12 repelling beads joined by 12 springs

Classical beads a to l move in three dimensions. Each of the springs ab, bc, bl, cd, de, dk, ef, fg, fk, gh, hi, hj has the energy r²/2, and each of the 66 pairs of beads adds 1/r, r being their distance. Springs can cross. Enclose the lowest energy E₀.

Bounds are rounded outwards (lower ones down, upper ones up), the best c down, and energies in other dimensions up. Unless stated otherwise, gaps come from the printed bounds.

For any w > 0, 1/r ≥ m(w) − wr²/2 with m = (3/2)w^(1/3), and equality at w = 1/r³. Giving each pair a weight w leaves Σ m(w) plus a quadratic form in the positions, with the matrix Ω = L − L(w), where L is the springs' graph Laplacian and L(w) that of the weights. So Ω ⪰ 0 proves E₀ ≥ Σ m(w).

Equal weights. The degrees are 1, 3, 2, 3, 2, 3, 2, 3, 1, 1, 2, 1, and det(λ − L) = λ(λ − 1)²(λ − 2)(λ − 4)(λ³ − 7λ² + 11λ − 3)(λ⁴ − 9λ³ + 25λ² − 21λ + 2). Its lowest nonzero root, 0.10878, must cover the eigenvalue 12w of L(w), so w = 0.009065 and E₀ ≥ 20.64.

Paths. There are 12, 14, 10, 11, 6, 5, 4, 4 pairs at graph distances D = 1, 2, 3, 4, 5, 6, 7, 8. Try w = c/D³. By Cauchy–Schwarz a pair's r² is at most D times the sum of r² along a shortest path, so it loads each spring there by c/D², shared equally among such paths. The loads, divided by c, are
cd fg: 1 + 3/4 + 5/9 + 6/16 + 4/25 + 5/36 + 4/49 + 4/64 = 3.1236
bc gh: 1 + 3/4 + 4/9 + 5/16 + 3/25 + 3/36 + 4/49 + 4/64 = 2.8544
de dk ef fk: 1 + 2/4 + 2/9 + (7/2)/16 + 3/25 + (5/2)/36 + 2/49 + 2/64 = 2.2025
ab bl hi hj: 1 + 2/4 + 1/9 + 2/16 + 1/25 + 1/36 + 1/49 + 2/64 = 1.8555
Loads up to 1 keep Ω ⪰ 0, so c ≈ 0.3201. The unrounded c gives m ≈ 1.0261, 0.5131, 0.3420, 0.2565, 0.2052, 0.1710, 0.1466, 0.1283 and E₀ ≥ 28.92. Testing Ω directly allows c = 0.3954, for 31.03.

Free weights. E is convex in the Gram matrix of the beads, so its minimum in 11 dimensions is easy to find, and its unrounded distances give the best w, here rounded down.
pairs | D | r | w | m | r in 3D
ab bl hi hj | 1 | 1.217 | 0.555 | 1.2327 | 1.22
bc gh | 1 | 1.488 | 0.303 | 1.0075 | 1.49
cd fg | 1 | 1.556 | 0.265 | 0.9635 | 1.56
de dk ef fk | 1 | 1.307 | 0.447 | 1.1469 | 1.31
ac cl gi gj | 2 | 2.474 | 0.066 | 0.6062 | 2.47
al ij | 2 | 1.808 | 0.169 | 0.8293 | 1.81
bd fh | 2 | 3.044 | 0.0354 | 0.4925 | 3.04
ce ck eg gk | 2 | 2.770 | 0.047 | 0.5413 | 2.77
df | 2 | 2.279 | 0.0844 | 0.6580 | 2.28
ek | 2 | 1.280 | 0.476 | 1.1712 | 1.28
ad dl fi fj | 3 | 3.963 | 0.016 | 0.3780 | 3.96
be bk eh hk | 3 | 4.232 | 0.0131 | 0.3536 | 4.23
cf dg | 3 | 3.835 | 0.0177 | 0.3909 | 3.83
ae ak ei ej el ik jk kl | 4 | 5.119 | 0.00745 | 0.2930 | 5.12
bf dh | 4 | 5.323 | 0.00663 | 0.2818 | 5.32
cg | 4 | 5.391 | 0.00638 | 0.2782 | 5.39
af di dj fl | 5 | 6.203 | 0.00418 | 0.2416 | 6.20
bg ch | 5 | 6.879 | 0.00307 | 0.2180 | 6.88
ag ci cj gl | 6 | 7.746 | 0.00215 | 0.1936 | 7.75
bh | 6 | 8.367 | 0.0017 | 0.1790 | 8.37
ah bi bj hl | 7 | 9.225 | 0.00127 | 0.1624 | 9.23
ai aj il jl | 8 | 10.077 | 0.000977 | 0.1488 | 10.00–10.16
Ω has the diagonal 0.17, 1.511, 1.175, 1.657, 0.48, 1.657, 1.175, 1.511, 0.17, 0.17, 0.48, 0.17, and exact elimination finds only the positive pivots 0.170, 0.343, 0.350, 0.528, 0.158, 0.321, 0.252, 0.318, 0.0006, 0.0006, 0.0005. So E₀ ≥ 33.017. Weights of 14 digits (0.02 s) give 33.035965, and with the best of 150 descents in 3D,
33.035965 ≤ E₀ ≤ 33.036005.

Relative to the upper bound, the gap is 38% with equal weights, 12% with paths, 6.1% with the best c and 0.00012% with free weights. The relaxed optimum spans 4 dimensions (numerically), with Σx² = 152, 1.64, 1.64, 0.819 along its principal axes. The trial has Σx² = 152, 3.27, 0.819. Of the gap, from unrounded values, under 0.1% is the quadratic form Ω, and the tangents lose over 99.9%, led by the row of ai (over 99.9%). The best energies found in 1D (48.4261) and in 2D (33.0372) obey the same bound.